4 spin-polarized fermions with linear attraction and Coulomb repulsion in 2D

In the 2D continuum (ħ = 1), 4 spin-polarized fermions have H = Σ pᵢ²/2 + Σ (1/(4rᵢⱼ) + rᵢⱼ), with 6 pairs. Bound the lowest energy E at zero total momentum.

Final and intermediate bounds are rounded outwards (lower ones down, upper ones up), with their coefficients rounded in the safe direction. Gaps come from the printed numbers.

1. Hall and Post's identity. At zero total momentum Σ pᵢ² = Σ (pᵢ − pⱼ)²/4, so H is 1/2 of a sum over pairs of h = −∇² + 1/(2r) + 2r. All 6 pairs are odd in r.

2. A Coulomb envelope. Positive powers of r are convex in 1/r, so they lie above their tangents, and −∇² − g/r ≥ −g²/(2ℓ + 1)² at angular momentum ℓ.
Touching at r = 1.4, h ≥ −∇² + 5.6 − 3.42/r ≥ 5.6 − 3.42²/9 = 4.3004 for odd pairs.
So E ≥ 3·4.3004 ≥ 12.901.

3. Local energies. If φu > 0 and Q = r(h − ε)(φu)/φ ≥ 0, then h ≥ ε at that angular momentum, by Barta's inequality. The polynomial u is the series solution of Q = 0, cut off and rounded down.
Odd pairs are lowest at ℓ = 1.
ε = 4.5, φ = r·exp(−1.5r): Q = −ru″ − (3 − 3r)u′ + (5 − 6.75r + 2r²)u.
Then u = 1 + 1.6r gives Q ≥ 0.2 + 6.05r − 8.8r² + 3.2r³ ≥ 0, as 8.8² ≤ 4·6.05·3.2.
ε = 4.66, φ = r·exp(−2r): Q = −ru″ − (3 − 4r)u′ + (6.5 − 8.66r + 2r²)u.
Then u = 1 + 2.16r + 1.75r² gives Q ≥ 0.02 + 0.02r + 8.669r² − 10.84r³ + 3.5r⁴ ≥ 0, as 10.84² ≤ 4·8.669·3.5.
ε = 4.78, φ = r·exp(−2.3r): Q = −ru″ − (3 − 4.6r)u′ + (7.4 − 10.07r + 2r²)u.
Then u = 1 + 2.46r + 2.43r² + 1.17r³ gives Q ≥ 0.02 + 0.01r + 0.0158r² + 5.253r³ − 6.922r⁴ + 2.34r⁵ ≥ 0, as 6.922² ≤ 4·5.253·2.34.
ε = 4.85, φ = r·exp(−2.7r): Q = −ru″ − (3 − 5.4r)u′ + (8.6 − 12.14r + 2r²)u.
Then u = 1 + 2.86r + 3.48r² + 2.31r³ + 0.865r⁴ gives Q ≥ 0.02 + 0.06r + 0.1416r² + 0.0008r³ + 5.039r⁴ − 5.882r⁵ + 1.73r⁶ ≥ 0, as 5.882² ≤ 4·5.039·1.73.
The first polynomial gives E ≥ 3·4.5 = 13.5, and the last E ≥ 3·4.85 = 14.55.

4. A trial state. Fill the unit oscillator's orbitals, labelled by right and left circular quanta: (0,0) (1,0) (0,1) (1,1) for all spins parallel. The pair distribution follows from the form factors ⟨a|e^(ik·r)|b⟩, quoted without e^(−x/2), where x = k²/2. Each mode contributes the Laguerre polynomial Lₙ(y) on the diagonal, and the squared modulus (m!/n!)y^(n−m)[Lₘ^(n−m)(y)]² between m < n quanta, with y = x/2. The squared form factors between different orbitals are x/2 for (0,0)(1,0), (0,0)(0,1); x²/4 for (0,0)(1,1), (1,0)(0,1); x/2 − x²/2 + x³/8 for (1,0)(1,1), (0,1)(1,1).
The diagonal form factors sum to 4 − 2x + x²/4, whose square is 16 − 16x + 6x² − x³ + x⁴/16.
Exchange removes the sum of all squared moduli, 4 + x² + x⁴/16.
Halving the rest, Σ⟨e^(ik·rᵢⱼ)⟩ = (6 − 8x + 5x²/2 − x³/2)e^(−x). By Fourier transformation, xʲe^(−x) adds to ⟨rˢ⟩ the Gaussian's value times (−s/2)(1 − s/2)…(j − 1 − s/2).
In Σ⟨1/rᵢⱼ⟩ the powers of x count as 1, 1/2, 3/4, 15/8 times √(π/2), which gives (6 − 4 + 15/8 − 15/16)·√(π/2) ≤ 3.6817.
In Σ⟨rᵢⱼ⟩ the powers of x count as 1, −1/2, −1/4, −3/8 times √(π/2), which gives (6 + 4 − 5/8 + 3/16)·√(π/2) ≤ 11.985.
No particle can lose a quantum, so the centre of mass is in its ground state, and the relative motion has the oscillator energy 4 + 3 = 7, half of it kinetic.

5. The upper bound. Stretching that state by t gives ⟨H⟩ ≤ 7/(2t²) + 0.92043/t + 11.985t. At t = 0.87, E ≤ 16.110.

Result: 14.55 ≤ E ≤ 16.110. Relative to the trial state's kinetic energy, (7/2)/0.87² ≈ 4.62, the gaps are 69.5% (Coulomb envelope), 56.5% (first polynomial) and 33.8% (last polynomial). The pair's numerical solution, which guided each ε, would give 14.831 (uncertified).

Second case. 4 spin-polarized fermions have H = Σ pᵢ²/2 + Σ (1/(2rᵢⱼ) + rᵢⱼ), with 6 pairs.

1. Hall and Post's identity. At zero total momentum Σ pᵢ² = Σ (pᵢ − pⱼ)²/4, so H is 1/2 of a sum over pairs of h = −∇² + 1/r + 2r. All 6 pairs are odd in r.

2. A Coulomb envelope.
Touching at r = 1.44, h ≥ −∇² + 5.76 − 3.1472/r ≥ 5.76 − 3.1472²/9 ≥ 4.6594 for odd pairs.
So E ≥ 3·4.6594 ≥ 13.978.

3. Local energies.
Odd pairs are lowest at ℓ = 1.
ε = 4.9, φ = r·exp(−1.5r): Q = −ru″ − (3 − 3r)u′ + (5.5 − 7.15r + 2r²)u.
Then u = 1 + 1.83r gives Q ≥ 0.01 + 8.405r − 11.09r² + 3.66r³ ≥ 0, as 11.09² ≤ 4·8.405·3.66.
ε = 5.14, φ = r·exp(−2.3r): Q = −ru″ − (3 − 4.6r)u′ + (7.9 − 10.43r + 2r²)u.
Then u = 1 + 2.63r + 2.80r² + 1.49r³ gives Q ≥ 0.01 + 0.045r + 0.0991r² + 8.389r³ − 9.941r⁴ + 2.98r⁵ ≥ 0, as 9.941² ≤ 4·8.389·2.98.
ε = 5.21, φ = r·exp(−2.6r): Q = −ru″ − (3 − 5.2r)u′ + (8.8 − 11.97r + 2r²)u.
Then u = 1 + 2.93r + 3.63r² + 2.44r³ + 0.914r⁴ gives Q ≥ 0.01 + 0.01r + 0.0239r² + 0.0089r³ + 5.107r⁴ − 6.061r⁵ + 1.828r⁶ ≥ 0, as 6.061² ≤ 4·5.107·1.828.
ε = 5.27, φ = r·exp(−3.2r): Q = −ru″ − (3 − 6.4r)u′ + (10.6 − 15.51r + 2r²)u.
Then u = 1 + 3.533r + 5.568r² + 5.166r³ + 3.110r⁴ + 1.245r⁵ + 0.3152r⁶ gives Q ≥ 0.001 + 0.007r + 0.00437r² + 0.01312r³ + 0.01834r⁴ + 0.0033r⁵ + 2.3548r⁶ − 2.3988r⁷ + 0.6304r⁸ ≥ 0, as 2.3988² ≤ 4·2.3548·0.6304.
The first polynomial gives E ≥ 3·4.9 = 14.7, and the last E ≥ 3·5.27 = 15.81.

4. A trial state. As in the last case.

5. The upper bound. Stretching that state by t gives ⟨H⟩ ≤ 7/(2t²) + 1.8409/t + 11.985t. At t = 0.9, E ≤ 17.153.

Result: 15.81 ≤ E ≤ 17.153. Relative to the trial state's kinetic energy, (7/2)/0.9² ≈ 4.32, the gaps are 73.5% (Coulomb envelope), 56.8% (first polynomial) and 31.1% (last polynomial). The pair's numerical solution would give 15.930 (uncertified).